A sum of squares for a p-wave superconductor on a graph of five sites and five bonds

The c are fermion operators, and n = c†c. The number of particles is free. Enclose the lowest eigenvalue E₀ of
  (a) H = n₁ + n₅ + (2c₂c₁ + c₃c₂ + c₄c₂ + c₄c₃ + 2c₅c₄ − 2c†₁c₂ + c†₂c₃ − 2c†₂c₄ + c†₃c₄ − 2c†₄c₅ + h.c.)
  (b) H = n₃ + (c₂c₁ + c₃c₂ + c₄c₂ + c₄c₃ + c₅c₄ + c†₁c₂ + c†₂c₃ + c†₂c₄ + c†₃c₄ + c†₄c₅ + h.c.)

Bounds are rounded outwards (lower ones down, upper ones up). Unless stated otherwise, percentages come from the rounded numbers as printed.

(a) The aim is to write the energy as a constant plus squares A†A, whose means cannot be negative. H is unchanged by complex conjugation. Average the ground state over the group that this generates, and write ≃ between operators that then have equal means. Then H ≃ n₁ + n₅ + 4c₂c₁ + 2c₃c₂ + 2c₄c₂ + 2c₄c₃ + 4c₅c₄ − 4c†₁c₂ + 2c†₂c₃ − 4c†₂c₄ + 2c†₃c₄ − 4c†₄c₅. Take
  A₁ = 2c₁ − c₂ − c₃ − c₄ + 2c†₁ + 4c†₂ − c†₃ + 2c†₄
    A₁†A₁ = 25 − 15n₂ − 3n₄ + (10c₂c₁ + 6c₄c₁ + 5c₃c₂ + 2c₄c₂ − 3c₄c₃ − 10c†₁c₂ − 6c†₁c₄ + 5c†₂c₃ − 7c†₂c₄ + 3c†₃c₄ + h.c.) ≃ 25 − 15n₂ − 3n₄ + 20c₂c₁ + 12c₄c₁ + 10c₃c₂ + 4c₄c₂ − 6c₄c₃ − 20c†₁c₂ − 12c†₁c₄ + 10c†₂c₃ − 14c†₂c₄ + 6c†₃c₄
  A₂ = c₃ + 2c₅ − c†₃
    A₂†A₂ = 1 + 4n₅ + (2c₅c₃ + 2c†₃c₅ + h.c.) ≃ 1 + 4n₅ + 4c₅c₃ + 4c†₃c₅
  A₃ = 5c₃ + 12c₄ − 12c₅ − 5c†₃ + 12c†₄ + 8c†₅
    A₃†A₃ = 233 + 80n₅ + (120c₄c₃ − 20c₅c₃ + 240c₅c₄ + 120c†₃c₄ − 20c†₃c₅ − 240c†₄c₅ + h.c.) ≃ 233 + 80n₅ + 240c₄c₃ − 40c₅c₃ + 480c₅c₄ + 240c†₃c₄ − 40c†₃c₅ − 480c†₄c₅
  A₄ = 2c₁ − 5c₂ − c₃ + 3c₄ + 2c†₁ − c†₃ − 2c†₄
    A₄†A₄ = 9 + 25n₂ + 5n₄ + (10c₂c₁ − 10c₄c₁ + 5c₃c₂ + 10c₄c₂ + 5c₄c₃ − 10c†₁c₂ + 10c†₁c₄ + 5c†₂c₃ − 15c†₂c₄ − 5c†₃c₄ + h.c.) ≃ 9 + 25n₂ + 5n₄ + 20c₂c₁ − 20c₄c₁ + 10c₃c₂ + 20c₄c₂ + 10c₄c₃ − 20c†₁c₂ + 20c†₁c₄ + 10c†₂c₃ − 30c†₂c₄ − 10c†₃c₄
Let W = 15A₁†A₁ + 9A₂†A₂ + A₃†A₃ + 9A₄†A₄, and compare it with the energy term by term:
operator | coefficient in W | in 120H
c†₁c₂ | 15·(−20) + 9·(−20) = −480 | −480
c†₂c₃ | 15·10 + 9·10 = 240 | 240
c†₂c₄ | 15·(−14) + 9·(−30) = −480 | −480
c†₃c₄ | 15·6 + 240 + 9·(−10) = 240 | 240
c†₄c₅ | −480 | −480
c₂c₁ | 15·20 + 9·20 = 480 | 480
c₃c₂ | 15·10 + 9·10 = 240 | 240
c₄c₂ | 15·4 + 9·20 = 240 | 240
c₄c₃ | 15·(−6) + 240 + 9·10 = 240 | 240
c₅c₄ | 480 | 480
n₁ | 0 | 120
n₅ | 9·4 + 80 = 116 | 120
c†₁c₄ | 15·(−12) + 9·20 = 0 | 0
c₄c₁ | 15·12 + 9·(−20) = 0 | 0
n₂ | 15·(−15) + 9·25 = 0 | 0
n₄ | 15·(−3) + 9·5 = 0 | 0
c†₃c₅ | 9·4 − 40 = −4 | 0
c₅c₃ | 9·4 − 40 = −4 | 0
1 | 15·25 + 9 + 233 + 9·9 = 698 | 0
So 120H ≃ W − 698 + 120n₁ + 4n₅ + 4c₅c₃ + 4c†₃c₅. As ⟨W⟩ ≥ 0 and products of n's have means in [0, 1] and the other terms in [−½, ½], E₀ ≥ (−698 − 2 − 2)/120 = −5.85.

For an upper bound, take the state (unnormalized; a ket lists its sites' occupations, and its own creation operators stand in the order of those sites):
  2|10000⟩ + 5|01000⟩ − 4|00100⟩ + 5|00010⟩ + 2|00001⟩ + 2|11100⟩ − 2|11010⟩ − 2|10110⟩ − 4|01110⟩ − 2|01101⟩ − 2|01011⟩ + 2|00111⟩ on sites 1, 2, 3, 4 and 5, with ⟨c†₁c₂⟩ = ⟨c†₄c₅⟩ = 3/19, ⟨c†₂c₃⟩ = ⟨c†₃c₄⟩ = ⟨c₃c₂⟩ = ⟨c₄c₃⟩ = −10/57, ⟨c†₂c₄⟩ = 11/38, ⟨c₂c₁⟩ = ⟨c₅c₄⟩ = −3/19, ⟨c₄c₂⟩ = −4/19, ⟨n₁⟩ = ⟨n₅⟩ = 8/57
This gives −8·(3/19) + 4·(−10/57) − 4·(11/38) = −178/57 from the hopping, 8·(−3/19) + 4·(−10/57) + 2·(−4/19) = −136/57 from the pairing and 2·(8/57) = 16/57 from the site terms. So ⟨H⟩ = −298/57 ≤ −5.2280.

Hence −5.85 ≤ E₀ ≤ −5.2280, a gap of 11% of the energy that the trial state gains by hopping and pairing (5.509). Numerically (uncertified) E₀ ≈ −5.5294, so the lower bound has 52% of the slack. Of the unrounded lower bound's slack in the ground state, in shares rounded to add up, the squares in turn hold 11%, 5%, 7%, 7%, and the leftover terms 70%.

(b) Average as before. Then H ≃ n₃ + 2c₂c₁ + 2c₃c₂ + 2c₄c₂ + 2c₄c₃ + 2c₅c₄ + 2c†₁c₂ + 2c†₂c₃ + 2c†₂c₄ + 2c†₃c₄ + 2c†₄c₅. Take
  A₁ = 2c₂ + 3c₃ + 2c₄ − 2c†₂ + 2c†₄
    A₁†A₁ = 8 + 9n₃ + (6c₃c₂ + 8c₄c₂ + 6c₄c₃ + 6c†₂c₃ + 8c†₂c₄ + 6c†₃c₄ + h.c.) ≃ 8 + 9n₃ + 12c₃c₂ + 16c₄c₂ + 12c₄c₃ + 12c†₂c₃ + 16c†₂c₄ + 12c†₃c₄
  A₂ = 4c₂ − 4c₄ − 4c†₂ + 9c†₃ − 4c†₄
    A₂†A₂ = 113 − 81n₃ + (36c₃c₂ − 32c₄c₂ + 36c₄c₃ + 36c†₂c₃ − 32c†₂c₄ + 36c†₃c₄ + h.c.) ≃ 113 − 81n₃ + 72c₃c₂ − 64c₄c₂ + 72c₄c₃ + 72c†₂c₃ − 64c†₂c₄ + 72c†₃c₄
  A₃ = c₁ + c₂ − c†₁ + c†₂
    A₃†A₃ = 2 + (2c₂c₁ + 2c†₁c₂ + h.c.) ≃ 2 + 4c₂c₁ + 4c†₁c₂
  A₄ = c₄ + c₅ − c†₄ + c†₅
    A₄†A₄ = 2 + (2c₅c₄ + 2c†₄c₅ + h.c.) ≃ 2 + 4c₅c₄ + 4c†₄c₅
Let W = 34A₁†A₁ + A₂†A₂ + 120A₃†A₃ + 120A₄†A₄:
operator | in W | in 240H
c†₁c₂ | 120·4 = 480 | 480
c†₂c₃ | 34·12 + 72 = 480 | 480
c†₂c₄ | 34·16 − 64 = 480 | 480
c†₃c₄ | 34·12 + 72 = 480 | 480
c†₄c₅ | 120·4 = 480 | 480
c₂c₁ | 120·4 = 480 | 480
c₃c₂ | 34·12 + 72 = 480 | 480
c₄c₂ | 34·16 − 64 = 480 | 480
c₄c₃ | 34·12 + 72 = 480 | 480
c₅c₄ | 120·4 = 480 | 480
n₃ | 34·9 − 81 = 225 | 240
1 | 34·8 + 113 + 120·2 + 120·2 = 865 | 0
So 240H ≃ W − 865 + 15n₃. Thus E₀ ≥ −173/48 ≥ −3.6042.

For an upper bound, take the product:
  |10⟩ − |01⟩ on sites 1 and 2, with ⟨c†₁c₂⟩ = −1/2, ⟨c₂c₁⟩ = 0
  2|100⟩ − 3|010⟩ + 3|001⟩ − 2|111⟩ on sites 3, 4 and 5, with ⟨c†₃c₄⟩ = ⟨c₄c₃⟩ = −3/13, ⟨c†₄c₅⟩ = −9/26, ⟨c₅c₄⟩ = −2/13, ⟨n₃⟩ = 4/13
The blocks are created one after another. Between two of them, hopping and pairing have mean 0, and densities are independent. This gives 2·(−1/2) + 2·(−3/13) + 2·(−9/26) = −28/13 from the hopping, 2·(−3/13) + 2·(−2/13) = −10/13 from the pairing and 4/13 from the site terms. So ⟨H⟩ = −34/13 ≤ −2.6153.

Hence −3.6042 ≤ E₀ ≤ −2.6153, a gap of 34% of the energy that the trial state gains by hopping and pairing (2.923). Numerically E₀ ≈ −3.5616, so the upper bound has 96% of the slack. The squares hold 3%, 6%, 0%, 0%, and the leftover terms 91%.